Two charged anyons with statistics parameter 1/2 in a trap, between two solvable couplings

Two anyons in a plane gain the phase exp(iπα), α = 1/2, on exchange, and their wavefunction vanishes at contact. They have H = ½(p₁² + p₂² + r₁² + r₂²) + V in oscillator units, with V = 11.5/r at distance r. E is the lowest level with relative angular momentum α and an unexcited centre of mass.

Bounds are rounded outwards (lower ones down, upper ones up), and λ's fraction of the way between the solvable couplings is rounded down. Relative errors come from the printed numbers.

Write the state as f(r) times the free r^(1/2) exp(−r²/4). On f, H = 5/2 + K + V, and means ⟨…⟩ have the weight r² exp(−r²/2). Here Krᵏ = k rᵏ − k(k + 1) rᵏ⁻². With V = λ/r and ε = E − 5/2, f = Σcₖrᵏ needs k(k + 1)cₖ = λcₖ₋₁ + (k − 2 − ε)cₖ₋₂, with c₀ = 1.

To end at degree 5 the series needs ε = 5, and then c₁ = (1/2)λ, c₂ = −5/6 + (1/12)λ², c₃ = −(17/72)λ + (1/144)λ³, c₄ = 1/8 − (7/288)λ² + (1/2880)λ⁴, c₅ = (43/2160)λ − (11/8640)λ³ + (1/86400)λ⁵ and c₆ = −1/336 + (191/181440)λ² − (1/25920)λ⁴ + (1/3628800)λ⁶. The largest zero of c₆, λ ≈ 10.21769, gives the nodeless ground state f ≈ 1 + 5.109r + 7.867r² + 4.995r³ + 1.372r⁴ + 0.1343r⁵.

To end at degree 6 the series needs ε = 6, and then c₁ = (1/2)λ, c₂ = −1 + (1/12)λ², c₃ = −(7/24)λ + (1/144)λ³, c₄ = 1/5 − (1/32)λ² + (1/2880)λ⁴, c₅ = (43/1200)λ − (1/576)λ³ + (1/86400)λ⁵, c₆ = −1/105 + (59/25200)λ² − (1/17280)λ⁴ + (1/3628800)λ⁶ and c₇ = −(127/156800)λ + (137/1881600)λ³ − (1/806400)λ⁵ + (1/203212800)λ⁷. The largest zero of c₇, λ ≈ 13.08369, gives likewise f ≈ 1 + 6.542r + 13.27r² + 11.74r³ + 5.025r⁴ + 1.018r⁵ + 0.07780r⁶.

ε(λ) is concave, being a minimum of linear functions, and λ = 11.5 lies at least 0.44742 of the way from 10.21769 to 13.08369, so ε ≥ 5 + 0.44742 ≥ 5.447. The two exact states, used as trial states, give the tangents 5 + 1.28231 × 0.363788 ≤ 5.4665 and 6 − 1.58369 × 0.335556 ≤ 5.4686, whose slopes are their means of 1/r. The chord can be rescaled. Give the first problem 0.56 of the relative kinetic energy and 0.521 of the trap, and the second the rest. They use 10.21769(0.56³ × 0.521)^¼ + 13.08369(0.44³ × 0.479)^¼ ≈ 11.4999 of λ, so ε ≥ (13/2)√(0.56 × 0.521) + (15/2)√(0.44 × 0.479) − 3/2 ≥ 5.4541.

At λ = 11.5 itself, take ε = 5.446, the best from a scan, and stop at degree 6, working with exact coefficients and rounding only for display:
f ≈ 1 + 5.75r + 10.113r² + 7.5614r³ + 2.6053r⁴ + 0.38220r⁵ + 0.014952r⁶
(K + V − 5.446)f ≈ 0.001485r⁵ + 0.008283r⁶.
Both are positive, so Barta gives ε ≥ 5.446.
With 5.532 and degree 5:
f ≈ 1 + 5.75r + 10.099r² + 7.5065r³ + 2.5328r⁴ + 0.33735r⁵
(K + V − 5.532)f ≈ −0.0007029r⁴ − 0.1795r⁵.
Their signs differ everywhere, so the mean energy is lower and ε ≤ 5.532.

⟨Krᵏ⟩ = 0 and ⟨r⟩ = μ = 2√(2/π) ≈ 1.595769 give ⟨r²⟩ = 3, ⟨r³⟩ = 4μ, ⟨r⁴⟩ = 15, ⟨r⁵⟩ = 24μ, ⟨r⁶⟩ = 105, ⟨r⁷⟩ = 192μ and ⟨r⁸⟩ = 945, and so on. So Barta's unrounded f has ⟨f²⟩ ≈ 59198, mean 5.446 + 0.01146552 and variance 4.084×10⁻⁵. The series ends at degree 7 with one change of sign at λ ≈ 10.85, where the second level is therefore at least 7, and it rises with λ, so Temple subtracts 4.084×10⁻⁵/(7 − 5.45746552).

Against the estimate ε ≈ 5.45744250 from 14 powers:
method | ε | relative error
chord | ≥ 5.447 | 0.19%
rescaled chord | ≥ 5.4541 | 0.061%
series of degree 6 | ≥ 5.446 | 0.21%
Temple | ≥ 5.4574390 | 6.4×10⁻⁵%
better tangent | ≤ 5.4665 | 0.17%
series of degree 5 | ≤ 5.532 | 1.4%
mean of Barta's f | ≤ 5.457466 | 0.00043%
Hence 7.9574390 ≤ E ≤ 7.957466.